³⁴Cl in the s1/2–d3/2 shell model with pairing and quadrupole forces, spin 3

³⁴Cl is modelled as three protons and three neutrons outside an inert ²⁸Si core, in the finite basis of the orbits 1s1/2 and 0d3/2 at ε = 0 and 1.3 MeV. They interact only through isovector pairing of time-reversed states, with G = 0.6 MeV (so that a J = 0 pair in one orbit gains (j + ½)G), and the force −0.25 MeV·(r₁r₂/b²)² P₂(cos θ₁₂) between distinct nucleons, for oscillator orbitals of length b. Bound E, the lowest of the 18 levels with spin I = 3.

After allowing for any numerical error, bounds are rounded outwards (lower ones down, upper ones up). Gaps come from the printed numbers, and each set of other percentages is rounded to sum to 100%, counting any unlisted rest.

Diagonal elements of the interaction V, in MeV:
s1/2–s1/2, J = 0, 1: −0.60, 0
s1/2–d3/2, J = 1, 2: −0.50, −0.10 (T = 0) and 0.50, 0.10 (T = 1)
d3/2–d3/2, J = 0…3: −1.81, −0.12, 0.37, −0.12
Between J = 0 pairs in s1/2, d3/2, V ≈ [−0.60, −1.56; −1.56, −1.81].

Average over all determinants of protons (s1/2)² (d3/2)¹, neutrons (s1/2)² (d3/2)¹. Pair counts times means of the unrounded V, isospin 0 then 1, are 3·0 + 3·(−0.600) for s1/2–s1/2, 2·(−0.250) + 6·0.250 for s1/2–d3/2 and (5/8)·(−0.122) + (3/8)·0.004 for d3/2–d3/2. With Σε = 2.6, this centroid, taken without regard to spin, is 1.73.

H is the sum over 15 pairs of V + (ε₁ + ε₂)/5, whose lowest eigenvalues, with their (J, T), are at least −2.540 (0, 1), −0.733 (1, 0), −0.036 (1, 0) and 0.159 (2, 0). So E ≥ 15·(−2.540) ≥ −38.10. By Yang's bound one pair state holds at most 6·8/(2·12) = 2 pairs, so filling the multiplets gives E ≥ 6·(−2.540) + 6·(−0.733) + 3·(−0.036) ≥ −19.75.

Minimizing ⟨H⟩ over two-body density matrices that obey necessary conditions gives a lower bound. Coupled to good angular momentum, the matrix has 15 entries, with ⟨I²⟩ = 12 (which fixes the spin only on average). D, Q and G require ⟨O†O⟩ ≥ 0 for O = aa, a†a† and a†a, and T1 and T2 require ⟨O†O + OO†⟩ ≥ 0 for a†a†a† and a†a†a, in blocks labelled by the rank and isospin of O. Where a row's optimum clearly violates a block not yet imposed, one is named.
conditions | blocks, largest size | E ≥ | gap | violated eigenvalue | time
D | 6, 3 | −17.99 | 1405% | G(1, 0): −2.2 | 10 ms
DQ | 12, 3 | −17.96 | 1403% | G(1, 0): −2.0 | 20 ms
DG | 14, 4 | −2.04 | 188% | Q(0, 1): −0.0034 | 30 ms
DQG | 20, 4 | −2.04 | 188% | T2(1/2, 1/2): −0.20 | 30 ms
+T1 | 27, 5 | −0.85 | 97% | T2(1/2, 3/2): −0.13 | 40 ms
+T2 | 36, 17 | 0.06 | 27% | – | 0.1 s
From above, diagonalization (26 states, 9 ms) gives 0.42. So 0.06 ≤ E ≤ 0.42 MeV, with the lower bound from the +T2 row, whose own certificate isn't printed. Gaps to that upper bound are shares of 1.31 MeV, the trial state's gain below the centroid.

In the trial state, the DQG certificate's squares make up its gap of 2.46 MeV (G 100%, Q under 1%). Of its 8 G blocks, these matter most. Listed, from unrounded values, are the lowest eigenvalue at the DQ optimum, the MeV lost if the block is dropped, its squares' value in the trial state, and the main transitions in its leading square.
block | eigenvalue | loss | value | transitions
(0, 1) | −0.83 | 4.0 | 0.002 | 62% d3/2→d3/2, 38% s1/2→s1/2
(1, 0) | −2.00 | 2.6 | 0.73 | 71% d3/2→s1/2, 28% s1/2→d3/2
(1, 1) | −0.77 | 0.67 | 1.40 | 59% d3/2→d3/2, 32% d3/2→s1/2, 8% s1/2→d3/2
(2, 0) | −0.98 | 0.29 | 0.32 | 67% d3/2→s1/2, 33% s1/2→d3/2

The orbits' occupations (uncertified), and the number of pairs in the fullest J = 0 isotriplet:
optimum | s1/2 | d3/2 | pairs
DQ | 2.00 | 4.00 | 8.50
DQG | 2.79 | 3.21 | 2.62
+T1 | 3.13 | 2.87 | 2.54
+T2 | 3.15 | 2.85 | 2.41
diagonalization | 3.44 | 2.56 | 2.55

With ⟨H⟩ ≤ 0.42 added, the last rung proves that the lowest state has, on average, 2.55 to 3.75 nucleons in s1/2 and 2.25 to 3.45 in d3/2. So s1/2 holds at least 0.25 fewer than the 4 of simple filling.